TM gap above band 4 of a square photonic crystal of round rods, with plane group p4

Light in the plane of an infinite crystal obeys −∇²E = (2πν)² εE, for the field perpendicular to the plane, where ν is 1 over the vacuum wavelength. The cell is spanned by perpendicular vectors of length 1. With centres in fractional coordinates, ε = 12 in discs of radius 0.12 centred at (0.2, 0.3), (0.3, 0.8), (0.7, 0.2) and (0.8, 0.7); ε = 12 in a disc of radius 0.08 centred at (1/2, 1/2); and ε = 1 elsewhere. Bound max ν₄(k) and min ν₅(k) over the Brillouin zone.

Bounds, including that on |k|, are rounded outwards (lower ones down, upper ones up). So are the percentages that bound gap/midgap, which come from the printed bounds on ν.

Wave vectors are listed in the reciprocal basis, so exp(2πi G·r) is periodic for integers G = (h, j), and |G|² = h² + j². The discs fill f = 4×π×0.12² ≈ 0.1810 and π×0.08² ≈ 0.02011 of the cell. So ε has mean 3.212 and Fourier coefficients 11 × Σ f F S, where F = 2J₁(x)/x at x = 2π|G| × radius, and S is the mean of exp(−2πi G·r) over the centres. These are the first few, with each entry calculated from unrounded values:

G | G² | x | F | S | coefficient
(1, 0) | 1 | 0.75, 0.50 | 0.931, 0.969 | 0, −1 | −0.214
(1, 1) | 2 | 1.07, 0.71 | 0.864, 0.938 | −0.095, 1 | 0.043
(2, 0) | 4 | 1.51, 1.01 | 0.741, 0.879 | −0.809, 1 | −1.000
(2, 1) | 5 | 1.69, 1.12 | 0.684, 0.850 | −0.559, −1 | −0.950
(1, 2) | 5 | 1.69, 1.12 | 0.684, 0.850 | 0.559, −1 | 0.573
(2, 2) | 8 | 2.13, 1.42 | 0.530, 0.768 | 0.655, 1 | 0.860
(3, 0) | 9 | 2.26, 1.51 | 0.483, 0.741 | 0, −1 | −0.164

Write [g] for a function's matrix in the kept plane waves. Ritz's method, with [ε], gives upper bounds. By Cauchy–Schwarz, multiplication by a positive g is at least the operator that is [1/g]⁻¹ on those waves and 0 on the rest. Apply that to g = c − ε, with a constant c > 12. The omitted waves then decouple and see ε = c. So replacing [ε] by c − [1/g]⁻¹ gives lower bounds, so long as each omitted wave has |k + G|² ≥ cν².

Symmetry and time reversal leave 1/4 of the zone, a triangle with corners Γ = (0, 0), M = (1/2, 1/2) and M′ = (1/2, −1/2). There |k| ≤ 0.708, so c = (least omitted |G| − 0.708)²/0.67², rounded down, serves up to ν = 0.67. Where a coarse search puts the edges:

waves | next G² | c | ν₄ at Γ | ν₅ at Γ | time
13 | 5 | 5.2 | ≤ 0.517, no lower bound | ≤ 0.613, no lower bound | 3 ms
45 | 16 | 24.1 | [0.475, 0.491] | [0.538, 0.586] | 9 ms
137 | 45 | 80.2 | [0.4869, 0.4898] | [0.5705, 0.5751] | 34 ms
349 | 113 | 219 | [0.48878, 0.48937] | [0.5734, 0.5746] | 0.3 s

With 349 waves, the symmetry points and corners have:

k | vacuum ν² | ν₄ | ν₅
Γ | 0, 1 (×4) | [0.488, 0.490] | [0.573, 0.575]
X = (1/2, 0) | 1/4 (×2), 5/4 (×4) | [0.468, 0.469] | [0.601, 0.604]
M | 1/2 (×4), 5/2 (×8) | [0.378, 0.380] | [0.624, 0.626]

The quadratic form is convex in k. So on a triangle, the top Ritz value in the centre's four lowest states is greatest at a corner, and bounds ν₄ from above. Five triangles give ν₄ ≤ 0.5122:

corners | its ν there
Γ, (1/4, 0), (1/4, −1/4) | 0.5014, 0.4910, 0.4923
Γ, (1/4, 1/4), (1/2, 0) | 0.5122, 0.4869, 0.4904
(1/4, −1/4), (1/2, 0), M′ | 0.4810, 0.5109, 0.4035
(1/4, 0), (1/2, 0), (1/4, −1/4) | 0.4932, 0.4833, 0.4839
(1/4, 1/4), M, (1/2, 0) | 0.4815, 0.4010, 0.5099

For ν₅, take the lower-bound form, replace it by its tangent in k at the centre, and add a large penalty, of rank four, on its own four lowest states there. The least eigenvalue is then at most ν₅², and concave in k, so it's least at a corner. Five triangles give ν₅ ≥ 0.5445:

corners | its ν there
Γ, (1/4, 0), (1/4, −1/4) | 0.5561, 0.5843, 0.5934
Γ, (1/4, 1/4), (1/2, 0) | 0.5445, 0.5938, 0.5883
(1/4, −1/4), (1/2, 0), M′ | 0.5989, 0.5753, 0.6119
(1/4, 0), (1/2, 0), (1/4, −1/4) | 0.5856, 0.5919, 0.5931
(1/4, 1/4), M, (1/2, 0) | 0.5992, 0.6115, 0.5775

Now bisect the worst cell repeatedly, each half keeping its parent's bound if that is better.

triangles | max ν₄ ≤ | min ν₅ ≥ | gap/midgap ≥ | time
1 + 1 | 0.5399 | 0.5174 | not proved | 0.1 s
5 + 5 | 0.5122 | 0.5445 | 6.1% | 0.6 s
20 + 20 | 0.4930 | 0.5733 | 15.0% | 2.1 s
80 + 80 | 0.4901 | 0.5734 | 15.6% | 7.9 s
240 + 80 | 0.4900 | 0.5734 | 15.6% | 11 s

So 0.4900 < ν < 0.5734 has no TM mode. Conversely ν₄ ≥ 0.4892 at (1/8, 1/16) and ν₅ ≤ 0.5746 at Γ, which encloses both edges and limits the ratio to 16.1%. Before rounding, the cutoff's uncertainty in those two levels makes up 96% of the enclosures' combined width. Those two Ritz states hold 94% and 83% of their electric energy where ε = 12.

TE modes fill this gap: band 2 runs from below 0.425 at X = (1/2, 0) to above 0.669 at Γ.

With 145 waves and other sizes:

radius | max ν₄ | min ν₅
0.105, 0.065 | [0.521, 0.528] | [0.638, 0.648]
0.115, 0.075 | [0.496, 0.502] | [0.589, 0.597]
0.125, 0.085 | [0.475, 0.481] | [0.548, 0.555]
0.135, 0.095 | [0.457, 0.462] | [0.513, 0.519]

Raising ε anywhere lowers every frequency, so 0.502 < ν < 0.548 stays free of TM modes even if each radius errs independently by up to 0.005.